Is there a gap in a chain of 4 species with biased exchange?

Each site of an infinite chain has the states |0⟩, |1⟩, |2⟩, |3⟩, and H = Σhᵢ, where hᵢ acts on 2 consecutive sites as P₁ + P₂ + P₃ + P₄ + P₅ + P₆ + (1/4)P₇, with orthogonal projectors on
P₁: |01⟩ − 4|10⟩
P₂: |02⟩ − 3|20⟩
P₃: 3|03⟩ − |30⟩
P₄: |12⟩ − 4|21⟩
P₅: |13⟩ − 3|31⟩
P₆: |23⟩ − 4|32⟩
P₇: |22⟩
Bound Δ, the infimum of the positive spectrum over all finite defects and domain walls between zero-energy states.

All bounds are rounded outwards (lower ones down, upper ones up).

The moves conserve the counts N(1), N(2) and N(3). Up to period 3, the repeating patterns on which no term acts are 0, 1 and 3.

Upper bounds. H maps a finite defect in such patterns only to other shapes and positions of it, and any positive level among these is at least Δ (z is the Bloch phase per step, tried at ±1). A search of hundreds of defects for low levels gave these examples:
- …000 1 000… only hops, in steps of 1. On it 17H = 17 − 4z − 4z⁻¹. At z = 1 this is 9/17.
- …000 2 000… only hops, in steps of 1. On it 10H = 10 − 3z − 3z⁻¹. At z = 1 this is 2/5.
- …000 12 333… reaches more than 1000 shapes. Keeping 3, 10, 40, 200, 1000 of them, always adding the narrowest neighbour (widths up to 3, 3, 5, 6, 8), and minimizing ⟨H²⟩/⟨H⟩, which ignores zero modes, gives Δ ≤ 0.951, 0.692, 0.0691, 0.00873, 0.00695.

On 3 sites, h₁+h₂ splits the strings on which it acts into connected classes. Those with the lowest nonzero levels are:
002 020 200 (and 4 more with this spectrum): [[1,−3,0], [−3,10,−3], [0,−3,9]]/10, eigenvalues 0, 7/10, 13/10
012 021 102 120 201 210 (and 1 more with this spectrum): [[20,−40,−40,0,0,0], [−40,177,0,0,−51,0], [−40,0,177,−51,0,0], [0,0,−51,163,0,−40], [0,−51,0,0,163,−40], [0,0,0,−40,−40,320]]/170, characteristic polynomial x(x − 2)(578x² − 1156x + 525)², eigenvalues 0, (34 − √106)/34 (×2), (34 + √106)/34 (×2), 2
013 031 103 130 301 310 (and 1 more with this spectrum): [[27,−51,−40,0,0,0], [−51,306,0,0,−51,0], [−40,0,313,−51,0,0], [0,0,−51,34,0,−51], [0,−51,0,0,27,−40], [0,0,0,−51,−40,313]]/170, characteristic polynomial x(x − 2)(1700x² − 3400x + 403)², eigenvalues 0, 0.127 (×2), 1.87 (×2), 2
022 202 220: [[7,−6,0], [−6,20,−6], [0,−6,23]]/20, characteristic polynomial 400x³ − 1000x² + 689x − 107, eigenvalues 0.219, 0.863, 1.42
122 212 221 (and 1 more with this spectrum): [[21,−16,0], [−16,68,−16], [0,−16,81]]/68, characteristic polynomial 4624x³ − 11560x² + 8125x − 1317, eigenvalues 0.231, 0.902, 1.37
222: 1/2

Lower bounds. Let εₘ be the least nonzero level of m consecutive terms with open ends. Terms more than 1 apart commute, so their products are ≥ 0, and ‖h‖ ≤ 1. Squaring the block and adding its translates, as Knabe did, then gives Δ ≥ (mεₘ − 1)/(m − 1), which no length below makes positive. A semidefinite program also looks for a γ for which H² − γH splits into positive m-term pieces and positive distant products, so Δ ≥ γ.
m | largest matrix | εₘ ≥ | in the class of | unknowns in the program | γ | seconds
2 | 6 | 0.1265 | 013 | 7 | fails (≈ −0.75) | 0.02
3 | 24 | 0.0421 | 0023 | 106 | fails (≈ −0.13) | 0.09
4 | 60 | 0.0108 | 00123 | 1297 | fails (≈ −0.058) | 1
5 | 180 | 0.00460 | 000233 | – | not run | 0.2

So Δ ≤ 0.00695, and none of these lower bounds is positive.